Sums of squares for the gap of a qutrit chain with a matrix-product ground state

On an infinite chain with the states |0⟩, |1⟩, |2⟩, Ω has amplitudes ⋯A(s₁)A(s₂)⋯, where
A(0) = [[1,1], [1,−1]]
A(1) = [[1,−2], [1,2]]
A(2) = [[1,0], [−2,−1]]
In H = Σhᵢ, each h projects 2 adjacent sites on the kernel of their density matrix in Ω. Bound the bulk gap Δ.

All bounds are rounded outwards (lower ones down, upper ones up). The percentage width comes from the printed bounds, as does the percentage after “at least”, which is rounded down.

The entries of A(s₁)A(s₂) give the 2-site states that occur in Ω:
(1,1): 2|00⟩ + 2|01⟩ − |02⟩ − |10⟩ − |11⟩ + 5|12⟩ + |20⟩ + |21⟩ + |22⟩
(1,2): −|02⟩ + 3|10⟩ − 6|11⟩ + 2|12⟩ + |20⟩ − 2|21⟩
(2,1): 3|02⟩ + 3|10⟩ + 3|11⟩ − 3|12⟩ − 3|20⟩ − 3|21⟩
(2,2): 2|00⟩ − 4|01⟩ + |02⟩ − |10⟩ + 2|11⟩ − 2|12⟩ − |20⟩ + 2|21⟩ + |22⟩
They span 4 of 9 dimensions. Products of length 2 span all 2×2 matrices and 3 sites have exactly 4 zero-energy states. So on any longer stretch those differ only by their end indices, and Ω is the infinite chain's only one. The range of h is the orthogonal complement, spanned by these orthogonal vectors (squared norms in brackets):
φ₁ = |02⟩ + |20⟩ (2)
φ₂ = |00⟩ − 2|22⟩ (5)
φ₃ = |02⟩ − 2|10⟩ − |11⟩ − |20⟩ − |21⟩ (8)
φ₄ = 8|00⟩ + 10|01⟩ − 5|11⟩ − 10|12⟩ + 5|21⟩ + 4|22⟩ (330)
φ₅ = 32|00⟩ − 8|01⟩ − 39|02⟩ − 18|10⟩ + 19|11⟩ − 16|12⟩ + 39|20⟩ − 61|21⟩ + 16|22⟩ (9048)

The transfer map E(X) = ΣA(s)XA(s)ᵀ is [[3,−1,−1,5], [0,0,−1,−5], [0,−1,0,−5], [6,3,3,6]] on X₁₁,X₁₂,X₂₁,X₂₂. From (x − 1)(x − 9)(x² + x + 18) = 0 its top eigenvalue is λ = 9, with left eigenvector L = [[5,1], [1,5]] and right R = [[2,−1], [−1,2]]. The next in modulus is 4.24e^(±0.54πi), so the correlation length is 1.33.

Upper bound. Superpose, with phases zˣ = e^(ikx), the states in which site x has B in place of A, where B(0) = 2e₁₁ + 2e₂₁, B(1) = 4e₁₁ − 2e₂₂, B(2) = −e₁₂ + e₂₂ in matrix units eᵢⱼ. A term of H feels only the copies with B under it, and each φ contributes:
φ | N = ⟨φ|BA + zAB⟩ | tr(N†LNR)/‖φ‖²
φ₁ | (1+2z)e₁₁ + e₁₂ + (3−6z)e₂₁ + (−1−2z)e₂₂ | 212 − 144 cos k
φ₂ | (−2+4z)e₁₁ + 2ze₁₂ + 6e₂₁ + (4−2z)e₂₂ | 448/5 − (96/5) cos k
φ₃ | (−8−6z)e₁₁ + (1−4z)e₁₂ + (6−2z)e₂₁ − e₂₂ | 161 + 42 cos k
φ₄ | (−21+72z)e₁₁ + (10−14z)e₁₂ + (3−20z)e₂₁ + (−18+44z)e₂₂ | 45256/165 − (27452/165) cos k
φ₅ | (−36+42z)e₁₁ + (49+124z)e₁₂ + (−150+190z)e₂₁ + (−225−136z)e₂₂ | 12277/87 + 24.06 cos k
The sum 878.0 − 263.5 cos k, over λ²tr(LR) = 1458, is the energy per site: 0.6022 at k = π/2. Less their component 56/81 along Ω, copies 0,1,2,3 sites apart overlap by 1.55, −0.193, −0.548, 0.100, and the Fourier sum of all overlaps is the squared norm per site, 2.914. So Δ ≤ 0.207. The single mode Σₓe^(ikx)(Oₓ − ⟨O⟩)Ω with O = |1⟩⟨0| and k = π/2 gives 0.500. Optimizing B on 1, 2, 3, 4, 5 sites (8, 24, 72, 216, 648 parameters, 3 s) gives Δ ≤ 0.186, 0.1768, 0.1757, 0.1756, 0.1755 at k = 13π/24.

Lower bounds. Let εₘ be the least nonzero level of m consecutive terms with open ends. Terms more than 1 apart commute, so their products are ≥ 0, and ‖h‖ ≤ 1. Squaring the block and adding its translates, as Knabe did, then gives Δ ≥ (mεₘ − 1)/(m − 1), which no length below makes positive. Gosset and Mozgunov's weights j(m + 1 − j) on the terms give (25/21)(ε₄ − 1/5) at m = 4. More flexibly, a semidefinite program makes Σᵢⱼhᵢhⱼ/(m − |i − j|) − γΣhᵢ/m + Y⊗1 − 1⊗Y ≥ 0 on the block, where Y acts on the excited states of m − 1 terms, within each class of strings that they connect. Over all translates Y cancels and only distant products are missing, so H² ≥ γH and Δ ≥ γ.
m | largest matrix | εₘ ≥ | Gosset–Mozgunov | unknowns in Y | γ | seconds
2 | 27 | 0.2494 | none | 15 | fails (≈ −0.13) | 0.01
3 | 81 | 0.2349 | none | 276 | 0.145 | 0.1
4 | 243 | 0.2305 | 0.0363 | 3003 | 0.1685 | 9.9

What mattered at m = 3. Each version of that inequality is limited by a worst block state (uncertified), whose products at distance 0, 1, … add up to about the best γ, in units of its energy. With Y = 0 it has 38, 51, 11% of its energy on successive terms, whereas Y forces equal shares.
version | products by distance | γ
Y = 0 | 1.000, −1.151, 0.019 | none
no products beyond distance 1 | 1.000, −1.000 | none
full | 1.000, −0.895, 0.041 | 0.145

So 0.1685 ≤ Δ ≤ 0.1755, a width of 4.0% of the upper bound. The level ε₄ exceeds Δ by at least 31%. A ring of 9 sites has gap 0.198 (uncertified), but these bounds are for the infinite chain.